Beyond T2 with three-electron density matrices: CSe at 2 Å, (10e, 8o)

The bond is stretched from 1.67 to 2 Å. H is the Coulomb Hamiltonian of 10 electrons in the 8 natural orbitals of a ¹A₁ CASSCF/cc-pVDZ solution, with 15 inner orbitals (8 a₁, 1 a₂, 3 b₁, 3 b₂) kept full. This finite model is defined by its integrals in double precision, and its lower bounds say nothing about the continuum.

Orbitals (C2v labels; main atomic weights):
1 (a₁): Se 4sσ
2 (a₁): σ; C 2s 83%, Se 4p 15%
3 (a₁): σ; C 2p 50%, Se 4p 43%
4 (b₁), 5 (b₂): π; Se 4p 74%, C 2p 26%
6 (b₁), 7 (b₂): π*; C 2p 73%, Se 4p 26%
8 (a₁): σ*; C 2p 46%, Se 4p 39%

The determinant Φ with occupations |22222000⟩ lies at −2437.5102 hartree. E is H's lowest singlet eigenvalue, in millihartree (mEh) from there, and −E will be called the correlation energy. How much of the gap that the two-electron conditions leave do the four three-electron conditions close, and which of them matter?

Energy bounds are rounded outwards (lower ones down, upper ones up). The gaps and percentages that follow come from the printed numbers, except the last sentence's shares, which are rounded to add up to 100%.

⟨H⟩ is linear in the one- and two-electron density matrices (the moments), so its minimum under conditions that every state obeys is a lower bound, here certified in interval arithmetic. The minimizing moments are called the optimum. With annihilators a, occupations n = a†a and their total N, ⟨B†B⟩ ≥ 0 for any linear combination B of monomials aa (D), a†a† (Q) or a†a (G). For aaa (T1) or a†aa (T2), the three-electron terms cancel in ⟨B†B + BB†⟩ ≥ 0. The moments are spin-invariant, and obey the sum rules ⟨X(N − 10)⟩ = ⟨XS_z⟩ = 0 for X = 1 or a†a.

Full CI (328 ¹A₁ functions) gives a state Ψ with the leading weights |22222000⟩ 0.848, |22211110⟩ 0.029, |22220020⟩ 0.021, |22202200⟩ 0.021, |22112101⟩ 0.015, |22121011⟩ 0.015. Ψ proves E ≤ −148.0946 and is numerically exact, so a lower bound's gap to that is its own slack. With two-electron moments alone:
conditions | E ≥ | gap | gap over −E | seconds
DQG | −162.84 | 14.7454 | 10% | 0.6
DQG+T1 | −158.30 | 10.2054 | 6.9% | 1.5
DQG+T1+T2 | −149.799 | 1.7044 | 1.2% | 6.2

T1 and T2 each ask only that a sum of two squares be positive. With three-electron moments as further unknowns, each square can be held positive alone: ⟨B†B⟩ ≥ 0 for B of type aaa (D3) and a†a†a† (Q3), which add up to T1, and a†aa (E3) and a†a†a (F3), which add up to T2. The sum rules, now also with X = a†a†aa, tie the 120 electron triples to the 45 pairs. The unknowns grow from 352 to 4,488, and the new conditions are matrices of these sizes, by spatial symmetry.
operators | a₁ | a₂ | b₁ | b₂
D3, Q3, spin 1/2 | 52 | 32 | 42 | 42
D3, Q3, spin 3/2 | 12 | 16 | 14 | 14
E3, F3, spin 1/2 | 160 | 96 | 128 | 128
E3, F3, spin 3/2 | 64 | 48 | 56 | 56

Each line below adds some of them to DQG+T1+T2. An eigenvalue is the least value of a condition's mean square over B with coefficients of norm 1, and the last column has those below −10⁻⁵ of the conditions left out, at the optimum found. That optimum is uncertified. Its three-electron moments do not enter ⟨H⟩ and need not be unique, so one violated inequality can sometimes be mended at no cost, even where the whole condition cannot.
added | E ≥ | gap over −E | share of the DQG+T1+T2 gap closed | seconds | eigenvalues
D3 and Q3 | −149.796 | 1.1% | 0.2% | 155 | E3 −0.023, F3 −0.024
E3 | −149.161 | 0.72% | 37% | 133 | Q3 −0.0022, F3 −0.0041
F3 | −148.340 | 0.17% | 86% | 127 | D3 −0.00052, Q3 −0.00006, E3 −0.0016
E3 and F3 | −148.2508 | 0.11% | 91% | 118 | Q3 −0.00005
all four | −148.2391 | 0.098% | 92% | 136 | –

With D3 and Q3, the optimum violates F3, for example on orbitals 2, 3 [σ], 6 [π*] and 8 [σ*]. Take B₁ = a†₃↑a†₆↑a₈↓, B₂ = a†₂↑a†₈↑a₆↓ and B₃ = a†₂↑a†₆↑a₈↓.
rounded mean of | Ψ | optimum
B₁†B₁ = (1−n₃↑)(1−n₆↑)n₈↓ = n₈↓ − n₃↑n₈↓ − n₆↑n₈↓ + n₃↑n₆↑n₈↓ | 0.0103 | 0.0123
B₂†B₂ = (1−n₂↑)n₆↓(1−n₈↑) | 0.0075 | 0.0069
B₃†B₃ = (1−n₂↑)(1−n₆↑)n₈↓ | 0.0022 | 0.0016
B₁†B₂ = a†₈↓a₆↑a₃↑a†₂↑a†₈↑a₆↓ = a†₂↑a†₈↑a†₈↓a₆↓a₆↑a₃↑ | −0.0015 | −0.0025
B₁†B₃ = −(1−n₆↑)n₈↓a†₂↑a₃↑ | −0.0024 | −0.0036
B₂†B₃ = −(1−n₂↑)a†₆↑a†₆↓a₈↓a₈↑ | −0.0027 | −0.0033
For B = B₁ + B₂ + 2B₃, the last column gives ⟨B†B⟩ = 0.0123 + 0.0069 + 4×0.0016 − 2×0.0025 − 4×0.0036 − 4×0.0033 = −0.0070, against 0.0032 in Ψ. T2 lets this pass, because the optimum's ⟨BB†⟩ is about 0.25, which makes up for it. Imposing this 3×3 block alone gains next to nothing.

With E3, the optimum violates F3, for example on orbitals 1 [Se 4sσ], 2 [σ] and 4 [π]. Take B₁ = a†₂↑a†₄↑a₂↓ and B₂ = a†₁↑a†₂↑a₄↓.
rounded mean of | Ψ | optimum
B₁†B₁ = (1−n₂↑)n₂↓(1−n₄↑) = n₂↓ − n₂↑n₂↓ − n₂↓n₄↑ + n₂↑n₂↓n₄↑ | 0.00032 | 0.00026
B₂†B₂ = (1−n₁↑)(1−n₂↑)n₄↓ | 0.00004 | 0.00005
B₁†B₂ = (1−n₂↑)a†₁↑a†₂↓a₄↓a₄↑ | 0.00002 | −0.00044
In the last column the cross term's size exceeds the Cauchy–Schwarz limit √(0.00026×0.00005) = 0.00011. For B = B₁ + B₂, ⟨B†B⟩ = 0.00026 + 0.00005 − 2×0.00044 = −0.00057, against 0.00040 in Ψ. T2 lets this pass, because the optimum's ⟨BB†⟩ is about 0.061, which makes up for it. Imposing this 2×2 block alone gains next to nothing.

The optima can be compared with Ψ. In this selection, n with no arrow counts both spins, and S is an orbital's spin.
rounded mean of | Ψ | all four | DQG+T1+T2 | DQG
n₁ | 1.997 | 1.997 | 1.997 | 1.995
n₂ | 1.965 | 1.965 | 1.964 | 1.950
n₃ | 1.930 | 1.930 | 1.927 | 1.909
n₄, n₅ | 1.889 | 1.888 | 1.884 | 1.870
n₆, n₇ | 0.130 | 0.131 | 0.136 | 0.161
n₈ | 0.071 | 0.071 | 0.074 | 0.083
a†₆↑a†₆↓a₄↓a₄↑ | −0.144 | −0.144 | −0.146 | −0.165
a†₈↑a†₈↓a₃↓a₃↑ | −0.098 | −0.099 | −0.103 | −0.111
a†₆↑a†₆↓a₂↓a₂↑ | −0.073 | −0.073 | −0.073 | −0.085
S₄·S₆ | −0.034 | −0.034 | −0.034 | −0.027
S₃·S₈ | −0.025 | −0.025 | −0.024 | −0.028

So −148.2391 ≤ E ≤ −148.0946. The three-electron conditions divide the gap by about 1.7044/0.1445 = 12, for 22 times the run time. What is left is the sum of the certificate's squares in Ψ. In the one found, before rounding, F3 holds 73%, E3 holds 20% and Q3 holds 7%.